Two strictly correlated electrons in a nanocrystal of 15 cubes

In continuous space, the density ρ is constant on unit cubes, listed with their lowest corners: A (3,1,0) 0.1, B (3,2,0) 0.15, C (3,0,1) 0.05, D (0,1,1) 0.05, E (1,1,1) 0.1, F (2,1,1) 0.2, G (1,2,1) 0.1, H (2,2,1) 0.25, J (3,2,1) 0.25, K (4,2,1) 0.1, L (3,3,1) 0.15, M (4,3,1) 0.05, P (2,2,2) 0.2, Q (3,2,2) 0.15, R (3,3,2) 0.1. Pairs at distance d repel with w = 1/√(d² + 1). V is the least mean repulsion of any plan, a joint distribution of the 2 positions with density ρ.

Bounds on V are rounded outwards (lower ones down, upper ones up), and the constant κ is rounded up. Gaps come from the printed numbers.

With ∫rρ = (5.95, 4.75, 3.2) and ∫r²ρ = 37.70, the mean d² of a pair is at most about 2(37.70 − 68.21/2) = 7.19, which would need a fixed centre of mass. As w is falling and convex in d², V ≥ 0.349.

A plan on cell centres becomes a continuous one, with the same distances, when all particles slide together across their cells. This one gives V ≤ 0.419:
probability | cells | d² | repulsion, rounded
0.05 | AP | 6 | 0.378
0.05 | AQ | 5 | 0.408
0.15 | BP | 5 | 0.408
0.05 | CL | 9 | 0.316
0.05 | DJ | 10 | 0.302
0.1 | EJ | 5 | 0.408
0.1 | FL | 5 | 0.408
0.1 | FR | 6 | 0.378
0.1 | GJ | 4 | 0.447
0.1 | HK | 4 | 0.447
0.05 | HM | 5 | 0.408
0.1 | HQ | 2 | 0.577

For a lower bound, take any plan and round each coordinate up or down at random, independently and without bias, to a mesh of spacing h. That adds a variance of h²/6 on average, so if w″ ≤ κ the repulsion rises by at most κh²/6 for each pair and axis, or κh²/2 in all. Here w″ peaks at d² = 1.5, and κ = 0.203 suffices. Whatever the plan, each cell's weight goes equally to its corners, giving node occupations m. So for any potential u on the nodes, the rounded plan costs at least the mesh bound, Σmu + min(repulsion − Σu), minimized over all their configurations. For h = 1, with an optimal u rounded:
y = 1, z = 0, x = 3, 4: m = 0.0125, 0.0125; u = 0.075, 0.058
y = 2, z = 0, x = 3, 4: m = 0.03125, 0.03125; u = 0.137, 0.12
y = 3, z = 0, x = 3, 4: m = 0.01875, 0.01875; u = 0.12, 0.089
y = 0, z = 1, x = 3, 4: m = 0.00625, 0.00625; u = 0.043, 0.03
y = 1, z = 1, x = 0, 1, 2, 3, 4: m = 0.00625, 0.01875, 0.0375, 0.04375, 0.01875; u = 0, 0.058, 0.12, 0.15, 0.12
y = 2, z = 1, x = 0, 1, 2, 3, 4, 5: m = 0.00625, 0.03125, 0.08125, 0.11875, 0.075, 0.0125; u = 0.013, 0.092, 0.182, 0.243, 0.182, 0.092
y = 3, z = 1, x = 1, 2, 3, 4, 5: m = 0.0125, 0.04375, 0.1, 0.0875, 0.01875; u = 0.079, 0.169, 0.23, 0.169, 0.079
y = 4, z = 1, x = 3, 4, 5: m = 0.01875, 0.025, 0.00625; u = 0.12, 0.089, 0.028
y = 0, z = 2, x = 3, 4: m = 0.00625, 0.00625; u = 0.056, 0.043
y = 1, z = 2, x = 0, 1, 2, 3, 4: m = 0.00625, 0.01875, 0.0375, 0.03125, 0.00625; u = 0.009, 0.071, 0.133, 0.163, 0.133
y = 2, z = 2, x = 0, 1, 2, 3, 4, 5: m = 0.00625, 0.03125, 0.10625, 0.13125, 0.0625, 0.0125; u = 0.028, 0.105, 0.194, 0.274, 0.194, 0.105
y = 3, z = 2, x = 1, 2, 3, 4, 5: m = 0.0125, 0.06875, 0.1375, 0.1, 0.01875; u = 0.092, 0.182, 0.243, 0.182, 0.092
y = 4, z = 2, x = 3, 4, 5: m = 0.03125, 0.0375, 0.00625; u = 0.137, 0.12, 0.045
y = 2, z = 3, x = 2, 3, 4: m = 0.025, 0.04375, 0.01875; u = 0.133, 0.163, 0.133
y = 3, z = 3, x = 2, 3, 4: m = 0.025, 0.05625, 0.03125; u = 0.12, 0.15, 0.12
y = 4, z = 3, x = 3, 4: m = 0.0125, 0.0125; u = 0.075, 0.058
Rounded down, Σmu is 0.3344 and the minimum is 0.0139, with particles at (2, 2, 1) and (4, 3, 2).

Finer meshes, with upper bounds from sliding plans across cells of side h (the best of which stands for V in gap/V), give
h | nodes | mesh bound | κh²/2, rounded up | V ≥ | V ≤ | gap/V | time
1 | 56 | 0.348 | 0.102 | 0.246 | 0.419 | 45% | 0.02 s
1/2 | 257 | 0.370 | 0.026 | 0.344 | 0.389 | 12% | 0.1 s
1/3 | 694 | 0.3747 | 0.0113 | 0.3634 | 0.3833 | 5.2% | 0.6 s
1/4 | 1457 | 0.3764 | 0.0064 | 0.3700 | 0.3813 | 3.0% | 3 s

Averages over the finest plan (uncertified):
one electron in | its partner's position | distance
A, around (3.5, 1.5, 0.5) | (2.8, 2.8, 2.3) | 2.4
B, around (3.5, 2.5, 0.5) | (2.7, 2.4, 2.5) | 2.3
C, around (3.5, 0.5, 1.5) | (2.9, 2.9, 1.5) | 2.6
D, around (0.5, 1.5, 1.5) | (3.2, 2.4, 1.6) | 3.0
E, around (1.5, 1.5, 1.5) | (3.6, 2.8, 1.7) | 2.6
F, around (2.5, 1.5, 1.5) | (3.5, 3.5, 1.7) | 2.5
G, around (1.5, 2.5, 1.5) | (3.8, 2.3, 1.7) | 2.4
H, around (2.5, 2.5, 1.5) | (4.1, 2.4, 1.8) | 2.4
J, around (3.5, 2.5, 1.5) | (1.5, 2.0, 1.8) | 2.5
K, around (4.5, 2.5, 1.5) | (2.2, 2.5, 1.6) | 2.4
L, around (3.5, 3.5, 1.5) | (2.5, 1.4, 1.6) | 2.5
M, around (4.5, 3.5, 1.5) | (2.5, 2.1, 1.6) | 2.5
P, around (2.5, 2.5, 2.5) | (3.6, 2.3, 0.7) | 2.3
Q, around (3.5, 2.5, 2.5) | (2.5, 2.3, 0.8) | 2.3
R, around (3.5, 3.5, 2.5) | (2.8, 1.8, 1.2) | 2.4